Ground state of 22 particles with the Coulomb repulsion 1/r on an open cylinder

22 identical classical particles lie on the cylinder ρ = 1, 0 ≤ z ≤ 4 (ρ is the distance from the z axis). Each of the 231 pairs adds v = 1/r, with r the straight-line distance. Enclose the lowest energy E₀ over all configurations.

Bounds, including the cost of any other n, are rounded outwards (lower ones down, upper ones up). Gaps come from the printed bounds.

The tangent in r² at r = 3.24 gives v ≥ 0.46296 − 0.014701r² (rounded outwards). All points lie in a ball of squared radius 5, so Σ_pairs r² ≤ 2420, and E₀ ≥ 71.3. A regular 22-gon at ρ = 1 has the distances 0.285, 0.563, 0.831, 1.081, 1.31, 1.511, 1.683, 1.819, 1.919, 1.98, 2. Unrounded, they give v = 3.51, 1.77, 1.20, 0.925, 0.764, 0.662, 0.594, 0.550, 0.521, 0.505, 0.500, so E₀ ≤ 248.

The best of 600 numerical descents (point group C1), with its particles grouped by place on the meridian, and with distances and energies from the unrounded positions:
particles | ρ | z | azimuths φ (°) | nearest r | Σv within
7 | 1 | 0 | 0 51 103 154 206 257 308 | 0.86 to 0.87 | 16.1335
4 | 1 | 1.35 to 1.36 | 46 136 226 316 | 1.36 to 1.4 | 3.8284
4 | 1 | 2.64 to 2.65 | 1 91 181 271 | 1.36 to 1.42 | 3.8284
7 | 1 | 4 | 26 77 129 180 231 283 334 | 0.865 | 16.1335
Pairs between rows add 15.1747 (1 with 2), 9.4175 (1 with 3), 11.5763 (1 with 4), 8.8646 (2 with 3), 9.4175 (2 with 4), 15.1747 (3 with 4). The total, verified and rounded up, gives E₀ ≤ 109.5491.

Let K(x, x′) = Σ_m K_m(s, s′) cos m(φ − φ′), s being the place on the meridian. If each K_m is a positive semidefinite form in a few functions of s, then Σ_ij K, with i = j included, is a sum of squares. Subtracting it and sharing the one-body terms among the pairs gives E₀ ≥ 231 min [v − 2K(x, x′) + W(x) + W(x′)] with W = −K(x, x)/21. With functions adapted to the trial configuration above, a semidefinite program picks K at sampled positions, and the minimum is then bounded rigorously on small cells that cover all positions. Its dual, the relaxed optimum, is a pair distribution that no configuration need have. The table gives its (uncertified) particle count and mean z in zones cut midway between the rows above. Gaps are relative to 22a|v′(a)| = 25.4, with a = 0.866 the median nearest distance.
functions for m = 0, 1, … | relaxed optimum | lower bound | gap | seconds
5 3 1 | 8.74 at ≈0, 2.32 at 1.53, 2.18 at 2.49, 8.76 at 4 | 99.3 | 40% | 4.1
6 4 4 2 | 8.12 at ≈0, 2.94 at 1.59, 2.82 at 2.44, 8.12 at 4 | 105.56 | 16% | 4.4
8 7 6 5 4 | 7.28 at ≈0, 3.78 at 1.41, 3.65 at 2.61, 7.29 at 4 | 109.040 | 2.0% | 5.3
11 10 9 8 8 6 4 | 7 at ≈0, 4 at 1.35, 4 at 2.65, 7 at 4 | 109.5379 | 0.044% | 7.8
13 12 11 11 10 9 7 6 3 | 7 at ≈0, 4 at 1.35, 4 at 2.65, 7 at 4 | 109.5383 | 0.043% | 8.1

A harmonic costs nothing on a thin ring where its own sum vanishes. On the trial's first row of 7, the unrounded angles give Σ_ij cos m(φ − φ′) = 5×10⁻⁷, 1×10⁻⁹, 0.0008, 0.002, 3×10⁻⁹, 2×10⁻⁵, 48.99, 4×10⁻⁵ for m = 1 to 8. Most of the best kernel's gap of 0.0108 is lost in passing from sampled positions to whole cells.

The number n of particles with 0.625 < z < 3.375 is 8 in the trial and 8 in the best kernel's relaxed optimum. Once n is fixed, pairs with two, one or no particles there can have separate minima. For n = 8 a new kernel gives 28 × 0.4781246 + 112 × 0.4738613 + 91 × 0.4734102 ≥ 109.5402. One more kernel is made for n = 0 to 7 together and one for n = 9 to 22 together (26 s in all), and each n takes the best bound from any kernel, the earlier ones included:
n | E, at least
0 to 5 | 110.4363
6 | 110.0474
7 | 109.6643
8 | 109.5402
9 | 109.8392
10 | 110.3296
11 to 22 | 110.8258
Every ground state thus has n = 8, and any other n costs at least 0.11 more. In all, 109.5402 ≤ E₀ ≤ 109.5491, a gap of 0.035% against the tangent's 151%.